Anharmonic zero-point energy of CS₂

In dimensionless normal coordinates q ∈ ℝ⁴, without rotational and Coriolis terms, model CS₂ by H = Σωᵢ(pᵢ² + qᵢ²)/2 + V₃ + V₄ + 0.06Σqᵢ⁶, with pᵢ = −i∂ᵢ. In cm⁻¹, ω₁ = 1560 (C–S stretch), ω₂ = 678 (C–S stretch), ω₃ = 408 (bend) and ω₄ = 408 (bend), and

V₃ = −131q₁²q₂ − 18q₂³ + 43(q₂q₃² + q₂q₄²),
V₄ = 3.9q₁⁴ + 8.5q₁²q₂² − 15(q₁²q₃² + q₁²q₄²) + 0.55q₂⁴ − 5(q₂²q₃² + q₂²q₄²) + 1.7(q₃⁴ + q₄⁴) + 3.4q₃²q₄².

These are the leading terms, rounded, of a fit to B3LYP/def2-TZVPP gradients, and the sextic wall is added by hand. Bound the lowest eigenvalue E. All claims are about this model, not about experiment.

Bounds, including any figure marked "at least", are rounded outwards (lower ones down, upper ones up), and the threshold for t is rounded up. Widths and percentages come from the printed numbers.

The wall is needed. Without it, the potential along q = t(0, −1, 1, 0) is 543t² − 25t³ − 2.75t⁴, negative beyond t = 10.3, so a wave packet moved out there has arbitrarily low energy.

The harmonic ground state has energy 1527, plus ¾(3.9 + 0.55 + 3.4) + ¼(8.5 − 30 − 10 + 3.4) = −1.1375 from V₄ and 0.45 from the wall. So E ≤ 1526.3125. At second order, V₃'s mean slopes lower this by 49.5²/1356 = 1.8070, and its three-quantum states by 1.8679 (1.1296 from q₁²q₂). The result, 1522.6376, is no bound.

For polynomials Wᵢ(q), ‖(∂ᵢ + Wᵢ)ψ‖² ≥ 0 says that pᵢ² ≥ ∂ᵢWᵢ − Wᵢ². So E ≥ L if the potential plus Σωᵢ(∂ᵢWᵢ − Wᵢ²)/2 − L is a sum of squares. A semidefinite program finds W and Gram matrices of sizes 10, 6, 6, 2, 6, 2, 2 and 1, which are then made exact and checked. The slack is the distance from L to the best upper bound, 1522.620, relative to the 3.69 by which the harmonic state lies above that.

terms in Wᵢ | coefficients | L | slack | time
linear | 5 | 886.1 | 17200% | 200 ms
linear, and qᵢ², qᵢ³ | 10 | 1416.4 | 2880% | 100 ms
any quadratic (without qᵢ³) | 12 | 1194.7 | 8890% | 100 ms
cubic in qᵢ and one other mode | 28 | 1522.20 | 11% | 100 ms
any cubic | 28 | 1522.20 | 11% | 100 ms

Ritz's method gives E ≤ 1524.51 with up to 2 quanta (15 states), 1522.625 with up to 4 quanta (70 states) and 1522.620 with up to 6 quanta (210 states). Up to 14 quanta change none of these digits.

The last certificate's largest terms are

W₁ ≈ 0.998q₁ − 0.0681q₁q₂ − 0.0046q₁q₃² − 0.0046q₁q₄² + 0.0023q₁³
W₂ ≈ 0.9982q₂ − 0.0689 − 0.0361q₁² + 0.0271q₃² + 0.0271q₄²
W₃ ≈ 0.9975q₃ + 0.06q₂q₃ − 0.0178q₁²q₃ − 0.0045q₂²q₃ + 0.004q₃³
W₄ ≈ 0.9975q₄ + 0.06q₂q₄ − 0.0178q₁²q₄ − 0.0045q₂²q₄ + 0.004q₄³

To first order, −131q₁²q₂ calls for 2·(−131)/3798 = −0.069 as the coefficient of q₁q₂ in W₁; the optimum has −0.068. The dual program is a relaxation: it minimizes the energy over moments of q that obey just these inequalities. The next table gives the fall in L when one Wᵢ alone is kept linear, and uncertified moments for linear W / cubic W / the best Ritz state.

mode | loss | ⟨q⟩ | ⟨q²⟩ | ⟨q⁴⟩
1 (1560) | 230 | 0 | 1.079 / 0.505 / 0.505 | 77.34 / 0.72 / 0.76
2 (678) | 24 | 0.035 / 0.074 / 0.073 | 0.624 / 0.512 / 0.511 | 25.53 / 0.76 / 0.79
3 (408) | 0.69 | 0 | 0.806 / 0.502 / 0.501 | 43.13 / 0.76 / 0.75
4 (408) | 0.69 | 0 | 0.806 / 0.502 / 0.501 | 43.13 / 0.76 / 0.75

Of the first row's slack, the second row (one-mode terms) removes 83%, and the fourth (those and pairs of modes) 99.934%. For this model of CS₂, 1522.20 ≤ E ≤ 1522.620, a width of 0.028% of E. The harmonic value 1527 is too high by at least 4.3, and the second-order one is too high by at least 0.017. With the wall raised from 0.06, the same methods give [1522.87, 1523.54] (width 0.67) at 0.18 and [1524.8, 1526.7] (width 1.9) at 0.6.

Gaps and ratios use the printed bounds unless stated. Intermediate decimals and uncertified values are each rounded from full precision. The final lower bound is the row 'any cubic', and needs its whole certificate, not just the terms printed.